Certifying the spin gap of a C₁₁H₁₁ radical with one pentagon in the Hubbard model

The molecule is C₁₁H₁₁, with the SMILES [CH2]C=C(C=C)C=C1C=CC=C1. Its 11 carbons, numbered in that order, have one π orbital each, and the 11 bonds are 1–2–3–4–5, 6–7–8–9–10–11, 3–6 and 7–11. The Hamiltonian is H = −t Σ hᵢⱼ + U Σ nᵢ↑nᵢ↓, where hᵢⱼ = Σσ (c†ᵢσ cⱼσ + h.c.) hops along a bond. Here t = 1 and U = 3, so energies are in units of t.

For 11 π electrons in this finite lattice model, E(S) is the lowest energy with total spin S. Which spin lies lowest, and by how much?

Bounds are rounded outwards (lower ones down, upper ones up). Gaps and percentages come from the rounded numbers.

The Hückel levels are −2.214, −1.861, −1 (twice), −0.618, −0.254, 0.539, 1, 1.618, 1.675 and 2.115, so 11 free electrons leave an open shell, with one in the orbital at −0.254. Atom by atom, the frontier orbital is (0.43, 0.11, −0.40, 0.11, 0.43, −0.32, 0.32, 0.20, −0.27, −0.27, 0.20) at −0.254. The odd ring on atoms 7, 8, 9, 10 and 11 puts the graph outside Lieb's theorem. The table has the first four of the six possible spins.

S | multiplets | free electrons | E(S) ≤ (Lanczos vector)
1/2 | 104,544 | −13.64 | −7.353
3/2 | 81,675 | −12.48 | −6.767
5/2 | 24,200 | −10.48 | −5.739
7/2 | 2,904 | −7.87 | −4.286

The trial states suggest Δ = E(3/2) − E(1/2) ≈ 0.586, but a positive lower bound on Δ needs a lower bound on E(3/2) above −7.353. We minimize ⟨H⟩ over moments for which ⟨A†B⟩ is a positive semidefinite matrix, and verify the dual solution in interval arithmetic. The sector enters as ⟨A†Z⟩ = 0 for Z = Σnᵢ − 11 and the total Sᶻ − S and S⁺, which annihilate a multiplet's top state. Moments are averaged over the four permutations of the atoms that preserve H. Rung 0 draws A and B from 1, cᵢσ, nᵢ, nᵢ↑nᵢ↓, cᵢ↑cᵢ↓ and the spins Sᵢ, and each later rung adds a family, all together with adjoints, spin-rotated images and i ↔ j.

rung | added | moments | seconds | E(1/2) ≥ | E(3/2) ≥ | Δ ≥ | Δ ≤
0 | – | 360 and 360 | 0.6 | −13.466 | −12.369 | −5.016 | 6.699
1 | nᵢ↓cᵢ↑ on the 11 atoms | 514 and 514 | 0.8 | −8.243 | −7.560 | −0.207 | 1.476
2 | Sᶻᵢcⱼ↑ + S⁻ᵢcⱼ↓ on the 11 bonds | 1046 and 1046 | 3.7 | −7.752 | −7.103 | 0.250 | 0.985
3 | Sᶻᵢcₖ↑ + S⁻ᵢcₖ↓ on the 13 pairs i, k two bonds apart | 2063 and 2063 | 20 | −7.586 | −7.014 | 0.339 | 0.819
4 | nᵢcⱼ↑ on the 11 bonds | 3127 and 3127 | 52 | −7.570 | −6.975 | 0.378 | 0.803
5 | c†ⱼ↓cᵢ↑cᵢ↓ on the 11 bonds | 4437 and 4437 | 95 | −7.522 | −6.927 | 0.426 | 0.755

Rung 2 is the first to prove Δ > 0, and the last bracket is 56% as wide as the expected gap. For the other spins, rung 1 without the condition on S⁺ gives E(S) ≥ −6.434 for all S ≥ 5/2. So the ground state is a doublet, and these bounds put every other spin at least 0.426 higher. The differences of each rung's two lower bounds, 0.683, 0.649, 0.572, 0.595 and 0.595 from rung 1 on, are only estimates. At rung 3, a rotation-invariant mixture with only ⟨S²⟩ ≥ 15/4 has 983 moments and gives E(3/2) ≥ −7.601, a loss of 0.587. Keeping Sᶻ = 3/2 but dropping the condition on S⁺ gives −7.015, a loss of 0.001.

Some uncertified moments at rung 5, beside the symmetry-averaged trial states', are:

moment | S = 1/2, optimum | S = 1/2, trial | S = 3/2, optimum | S = 3/2, trial
⟨Sᶻ₁⟩ | 0.105 | 0.160 | 0.227 | 0.228
⟨Sᶻ₂⟩ | −0.033 | −0.071 | 0.010 | −0.032
⟨Sᶻ₃⟩ | 0.089 | 0.164 | 0.113 | 0.135
⟨Sᶻ₆⟩ | −0.009 | −0.073 | 0.233 | 0.284
⟨Sᶻ₇⟩ | 0.061 | 0.142 | −0.014 | −0.089
⟨Sᶻ₈⟩ | 0.051 | −0.026 | 0.254 | 0.322
⟨Sᶻ₉⟩ | 0.056 | 0.070 | 0.092 | 0.066
⟨h₁₂⟩ | 1.381 | 1.403 | 1.153 | 1.214
⟨h₂₃⟩ | 0.857 | 0.844 | 0.977 | 1.004
⟨h₃₆⟩ | 1.056 | 0.994 | 0.752 | 0.592
⟨h₆₇⟩ | 1.086 | 1.184 | 1.029 | 1.087
⟨h₇₈⟩ | 0.836 | 0.731 | 0.897 | 0.912
⟨h₈₉⟩ | 1.196 | 1.405 | 0.807 | 0.666
⟨h₉,₁₀⟩ | 0.897 | 0.704 | 1.209 | 1.397
electrons per orbital at −1.000 | 1.787 | 1.776 | 1.716 | 1.772
electrons per orbital at −0.618 | 1.567 | 1.790 | 1.161 | 1.020
electrons per orbital at −0.254 | 1.162 | 1.005 | 1.073 | 1.080
electrons per orbital at 0.539 | 0.325 | 0.294 | 0.826 | 0.924
electrons per orbital at 1.000 | 0.205 | 0.200 | 0.290 | 0.244

For other values of U the first rungs give these lower bounds on Δ.

U | E(1/2) ≤ | E(3/2) ≤ | difference | rung 1 | rung 2 | rung 3
1 | −11.103 | −10.167 | 0.936 | 0.742 | 0.850 | 0.877
2 | −9.002 | −8.260 | 0.742 | 0.208 | 0.516 | 0.576
4 | −6.110 | −5.633 | 0.477 | −0.455 | 0.083 | 0.197
8 | −3.481 | −3.215 | 0.266 | −0.614 | −0.086 | 0.051
16 | −1.812 | −1.674 | 0.138 | −0.407 | −0.070 | 0.035